Exactly solvable pieces for the mixed-spin (1/2, 1) Heisenberg model on the line graph of the CdSO₄ net, J = (1, −1/2, 1)

Spins 1/2 (A sites) and 1 (B sites) sit on the infinite line graph of the CdSO₄ net (a site on each of its bonds, with two sites joined if those bonds meet). Its 3D cell has four sites (A1, A2, B1, B2), and B1(−1,0,0) is B1 shifted by (−1,0,0) cells. Each cell's twelve bonds form three symmetry classes:
class 1, J₁ = 1: A1–B1, A1–B1(−1,0,0), A1–B2(0,0,−1), A1–B2(−1,0,−1), A2–B1, A2–B1(0,1,0), A2–B2, A2–B2(0,1,0) (making a connected net)
class 2, J₂ = −1/2: A1–A1(1,0,0), A2–A2(0,1,0) (making chains)
class 3, J₃ = 1: B1–B2, B1–B2(0,0,−1) (making chains)
H = Σ J Sᵢ·Sⱼ counts each bond once, with ħ = 1. Bound the ground-state energy per site, e.

Decimal bounds are rounded outwards (lower ones down, upper ones up). Gaps and percentages come from the printed numbers.

Let cₖ be the mean of ⟨S·S⟩ over class k. The classes have 2, 1/2 and 1/2 bonds per site, so e = 2c₁ − (1/4)c₂ + (1/2)c₃. An operator inequality on a small piece, averaged over its symmetry copies, constrains c₁, c₂ and c₃ in any state. Minimizing e under such constraints gives a lower bound. A piece's sites are numbered as listed, and a sum of spins shares its letter with its quantum number.

Single bonds allow −1 ≤ c₁ ≤ 1/2 for spins 1/2 and 1, −3/4 ≤ c₂ ≤ 1/4 for spins 1/2 and 1/2 and −2 ≤ c₃ ≤ 1 for spins 1 and 1, so e ≥ −49/16, with the optimum c = (−1, 1/4, −2).

Stars.
(a) On the four-arm star {A1, B1, B1(−1,0,0), B2(0,0,−1), B2(−1,0,−1)}, K = S₂+S₃+S₄+S₅ and T = S₁+K give S₁·K = (1/2)T(T+1) − (1/2)K(K+1) − 3/8, with minimum −5/2 at (K, T) = (4, 7/2) (next −2 at (3, 5/2), then −3/2 at (2, 3/2)). Its four bonds of class 1 give 4c₁ ≥ −5/2, which the last optimum's −4 violates.
(b) On the six-arm star {B1, A1, A2, A1(1,0,0), A2(0,−1,0), B2, B2(0,0,−1)}, K = S₂+…+S₇ and T = S₁+K give S₁·K = (1/2)T(T+1) − (1/2)K(K+1) − 1, with minimum −5 at (K, T) = (4, 3) (next −4 at (3, 2), then −3 at (2, 1)). Its bonds 1–2, 1–3, 1–4, 1–5 (class 1) and 1–6, 1–7 (class 3) give 4c₁ + 2c₃ ≥ −5, which the last optimum's −8 violates.
By c₂ ≤ 1/4, (a) and (b), e = (1/4)(−c₂) + (1/4)(4c₁) + (1/4)(4c₁ + 2c₃) ≥ −1/16 − 5/8 − 5/4 = −31/16, now at c = (−5/8, 1/4, −5/4).

Simplices.
(c) On the tetrahedron {A2, A2(0,−1,0), B1, B2}, T = S₁+S₂+S₃+S₄ gives S₁·S₂ + S₁·S₃ + S₁·S₄ + S₂·S₃ + S₂·S₄ + S₃·S₄ = (1/2)T(T+1) − 11/4, with minimum −11/4 at T = 0 (next −7/4 at 1, then 1/4 at 2). Its bonds 1–3, 1–4, 2–3, 2–4 (class 1), 1–2 (class 2) and 3–4 (class 3) give 4c₁ + c₂ + c₃ ≥ −11/4, which the last optimum's −7/2 violates.
By c₂ ≤ 1/4 and (c), e = (3/4)(−c₂) + (1/2)(4c₁ + c₂ + c₃) ≥ −3/16 − 11/8 = −25/16, now at c = (−1/2, 1/4, −1).

Complete multipartite pieces gain nothing, as c = (−1/2, 1/4, −1) still satisfies both inequalities kept for these pieces: 2c₁ + c₂ + c₃ ≥ −15/4, from equal weights on the square {A1, B1, A1(1,0,0), B2(0,0,−1)} (opposite corners first); and 4c₁ ≥ −3, from equal weights on the square {A1, A1(1,0,0), B1, B2(0,0,−1)} (opposite corners first).

Pieces with weighted inner bonds.
(d) On the bow tie {A1, B1, B2(0,0,−1), B1(−1,0,0), B2(−1,0,−1)}, K = S₂+S₃, L = S₄+S₅, M = K+L and T = S₁+M give 4S₁·M + S₄·S₅ + S₂·S₃ = 2T(T+1) − 2M(M+1) + (1/2)L(L+1) + (1/2)K(K+1) − 11/2, with minimum −8 at (K, L, M, T) = (1, 1, 2, 3/2), (1, 2, 3, 5/2) and (2, 2, 4, 7/2) (next −7 at (0, 1, 1, 1/2) and (0, 2, 2, 3/2)), up to swapping like groups of sites. Its bonds 1–2, 1–3, 1–4, 1–5 (class 1) and 2–3, 4–5 (class 3), counted with their weights, give 16c₁ + 2c₃ ≥ −8, which the last optimum's −10 violates.
(e) On the 7-site piece {B1, B2, A2, A2(0,−1,0), B2(0,0,−1), A1, A1(1,0,0)}, K = S₃+S₄, L = S₂+K, M = S₆+S₇, N = S₅+M, P = L+N and T = S₁+P give 2S₁·P + S₅·M + S₂·K = T(T+1) − P(P+1) + (1/2)N(N+1) − (1/2)M(M+1) + (1/2)L(L+1) − (1/2)K(K+1) − 4, with minimum −8 at (K, L, M, N, P, T) = (1, 1, 1, 1, 2, 1), (1, 1, 1, 2, 3, 2) and (1, 2, 1, 2, 4, 3) (next −7), up to swapping like groups of sites. Its bonds 1–3, 1–4, 1–6, 1–7, 2–3, 2–4, 5–6, 5–7 (class 1) and 1–2, 1–5 (class 3), counted with their weights, give 12c₁ + 4c₃ ≥ −8, which the last optimum's −10 violates.
By c₂ ≤ 1/4, (d) and (e), e = (1/4)(−c₂) + (1/20)(16c₁ + 2c₃) + (1/10)(12c₁ + 4c₃) ≥ −1/16 − 2/5 − 4/5 = −101/80, now at c = (−2/5, 1/4, −4/5).

Trial states give upper bounds.
Point the spins in a plane, with A1 at 0°, A2 at 0°, B1 at 120°, B2 at 240° in every cell. Then c₁ = (1/2)cos 120°, c₂ = (1/4)cos 0° and c₃ = cos 120°, so e ≤ −13/16 = −0.8125.
Put B2 down and A1, A2 and B1 up in every cell. Then 4 of 8, 0 of 2 and 2 of 2 bonds are antiparallel, so c = (0, 1/4, −1) and e ≤ −9/16 = −0.5625.
On each antiparallel bond, with i up and j down, now apply exp(−2iθ SˣᵢSʸⱼ), and write s = sin θ, u = cos θ. These gates commute, and a partner of spin S shortens a site's mean spin by u^(2S). Summing 2S over a site's partners gives m = 4 (A1, A2, B1) and 8 (B2). With g = uᵐ⁻¹, a gated bond's ⟨S·S⟩ is multiplied by gᵢgⱼ + s(gᵢ + gⱼ), and any other's by u^(2S) for each partner that its ends don't share:
  c₁ = (1/4)u⁴ − (1/4)u¹⁰ − (1/4)su³ − (1/4)su⁷
  c₂ = (1/4)u⁴
  c₃ = −u¹⁰ − su³ − su⁷
At s = 0.21, c ≈ (−0.0650, 0.2284, −1.1737) and e ≤ −0.7739.
Or isolate the triangles {B1(0,1,0), A1(0,1,0), A1(1,1,0)} and {B2(0,1,0), A2, A2(0,1,0)} and the bond {B1, B2}, repeated by (1,1,0), (1,−1,0) and (0,0,1). Rotation-averaged ground states make all other bonds vanish. On {B1(0,1,0), A1(0,1,0), A1(1,1,0)}, K = S₂+S₃ and T = S₁+K give S₁·K − (1/2)S₂·S₃ = (1/2)T(T+1) − (3/4)K(K+1) − 5/8, with minimum −17/8 at (K, T) = (1, 0). So e ≤ (−2 × 17/8 − 2)/8 = −25/32 = −0.78125.

Each row keeps the pieces above it, except in the last column. Gaps run from the exact fractions above to the −13/16 of the coplanar state, relative to its magnitude.
pieces added | inequalities kept for these pieces (the strongest for each left side) | e ≥ | gap | e ≥ from these and single bonds
single bonds | 6 | −3.0625 | 277% | −3.0625
stars | 11 | −1.9375 | 138% | −1.9375
simplices | 3 | −1.5625 | 92% | −1.5625
complete multipartite pieces | 2 | −1.5625 | 92% | −2.5625
pieces with weighted inner bonds | 96 | −1.2625 | 55% | −1.2625
The last column also rests on:
  for complete multipartite pieces, e = (1/4)(−c₂) + (1/2)c₃ + (1/2)(4c₁) ≥ −1/16 − 1 − 3/2 = −41/16
Of the inequalities kept in all rows together, 105 aren't printed above, as no bound in the table needs them.

So −1.2625 ≤ e ≤ −0.8125. The coplanar state, with c = (−1/4, 1/4, −1/2), leaves slack 0 in c₂ ≤ 1/4, 3 in (d) and 3 in (e). Multiplied by 1/4, 1/20 and 1/10, that is 0%, 33% and 67% of the gap of 9/20. With e ≤ −13/16, single bonds and the lettered inequalities force −0.625 ≤ c₁ ≤ 0.125.

Varying J₃ alone also uses:
  10c₁ + 6c₃ ≥ −10, from weights 3 (1–2, 1–3, 1–4, 1–5) and 2 (2–3, 4–5) on the bow tie {B1, A1, B2(0,0,−1), A2, B2}
The bound is then a broken line:
J₃ | optimal c | e ≥
0 to 1/2 | (−5/8, 1/4, 1) | −21/16 + (1/2)J₃
1/2 to 4/3 | (−2/5, 1/4, −4/5) | −69/80 − (2/5)J₃
4/3 to 2 | (−1/4, 1/4, −5/4) | −9/16 − (5/8)J₃